An entropy bound for a polygonal well

(a) A particle in the plane has H = −∇² + N² (ħ²/2m = 1), where N = max[|3x + 3y|, |x + 3y|, |2y − x|]. Enclose its lowest energy E₀.
(b) As in (a), with N = max[|y − 3x|, |−3x − 3y|, |−x − 3y|].
(c) As in (a), with N = max[|y − 6x|, |−3x − 3y|, |−x − 3y|].

Bounds are rounded outwards (lower ones down, upper ones up). Percentage gaps come from the rounded numbers as printed.

(a) Cut the polygon N ≤ 1 into triangles from the origin, which come in opposite pairs. Half of the polygon's sides are
  3x + 3y = 1 from (5/9, −2/9) to (0, 1/3): area 5/54, |∇N|² = 18
  x + 3y = 1 from (0, 1/3) to (−1/5, 2/5): area 1/30, |∇N|² = 10
  2y − x = 1 from (−1/5, 2/5) to (−5/9, 2/9): area 4/45, |∇N|² = 5
So its area is A = 2(5/54 + 1/30 + 4/45) = 58/135, and |∇N|² has the mean μ = 2(5/3 + 1/3 + 4/9)/(58/135) = 330/29.

The logarithmic Sobolev inequality and Gibbs's principle give βE₀ ≥ 2 + ln(πβ/Z) for every β > 0, where Z = ∫exp(−βN²) = A/β. The best β makes the right side 2. The logarithmic Sobolev bound is E₀ ≥ 2√(π/A) = 2√(135π/58) = 3√870·√π/29 > 5.40.

A maximum exceeds an average, so N² ≥ (3/4)(3x + 3y)² + (1/4)(2y − x)² = 7x² + 25xy/2 + 31y²/4. With that oscillator's matrix M, E₀ ≥ √(tr M + 2√det M) = √(59/4 + 2√(243/16)) = √(59/4 + 9√3/2) > 4.74, which is worse.

The state exp(−aN²/2) has the energy μa + 1/a. The best width of the trial state gives E₀ ≤ 2√μ = 2√(330/29) = 2√9570/29 < 6.75.

So 5.40 ≤ E₀ ≤ 6.75, a gap of 20% of the upper bound. A grid gives about 5.89 (uncertified).

(b) Half of the polygon's sides are
  y − 3x = 1 from (−1/5, 2/5) to (−1/3, 0): area 1/15, |∇N|² = 10
  −3x − 3y = 1 from (−1/3, 0) to (0, −1/3): area 1/18, |∇N|² = 18
  −x − 3y = 1 from (0, −1/3) to (1/5, −2/5): area 1/30, |∇N|² = 10
So its area is A = 2(1/15 + 1/18 + 1/30) = 14/45, and |∇N|² has the mean μ = 2(2/3 + 1 + 1/3)/(14/45) = 90/7.

The logarithmic Sobolev bound is E₀ ≥ 2√(π/A) = 2√(45π/14) = 3√70·√π/7 > 6.35.

A maximum exceeds an average, so N² ≥ (1/3)(y − 3x)² + (2/3)(−3x − 3y)² = 9x² + 10xy + 19y²/3. With that oscillator's matrix M, E₀ ≥ √(tr M + 2√det M) = √(46/3 + 2√32) = √(46/3 + 8√2) > 5.16, which is worse.

The best width of the trial state gives E₀ ≤ 2√μ = 2√(90/7) = 6√70/7 < 7.18.

So 6.35 ≤ E₀ ≤ 7.18, a gap of 12% of the upper bound. A grid gives about 6.58 (uncertified).

(c) Half of the polygon's sides are
  y − 6x = 1 from (−2/19, 7/19) to (−4/21, −1/7): area 17/399, |∇N|² = 37
  −3x − 3y = 1 from (−4/21, −1/7) to (0, −1/3): area 2/63, |∇N|² = 18
  −x − 3y = 1 from (0, −1/3) to (2/19, −7/19): area 1/57, |∇N|² = 10
So its area is A = 2(17/399 + 2/63 + 1/57) = 220/1197, and |∇N|² has the mean μ = 2(629/399 + 4/7 + 10/57)/(220/1197) = 2781/110.

The logarithmic Sobolev bound is E₀ ≥ 2√(π/A) = 2√(1197π/220) = 3√7315·√π/55 > 8.26.

A maximum exceeds an average, so N² ≥ (2/3)(y − 6x)² + (1/3)(−3x − 3y)² = 27x² − 2xy + 11y²/3. With that oscillator's matrix M, E₀ ≥ √(tr M + 2√det M) = √(92/3 + 2√98) = √(92/3 + 14√2) > 7.10, which is worse.

The best width of the trial state gives E₀ ≤ 2√μ = 2√(2781/110) = 3√33990/55 < 10.06.

So 8.26 ≤ E₀ ≤ 10.06, a gap of 18% of the upper bound. A grid gives about 8.86 (uncertified).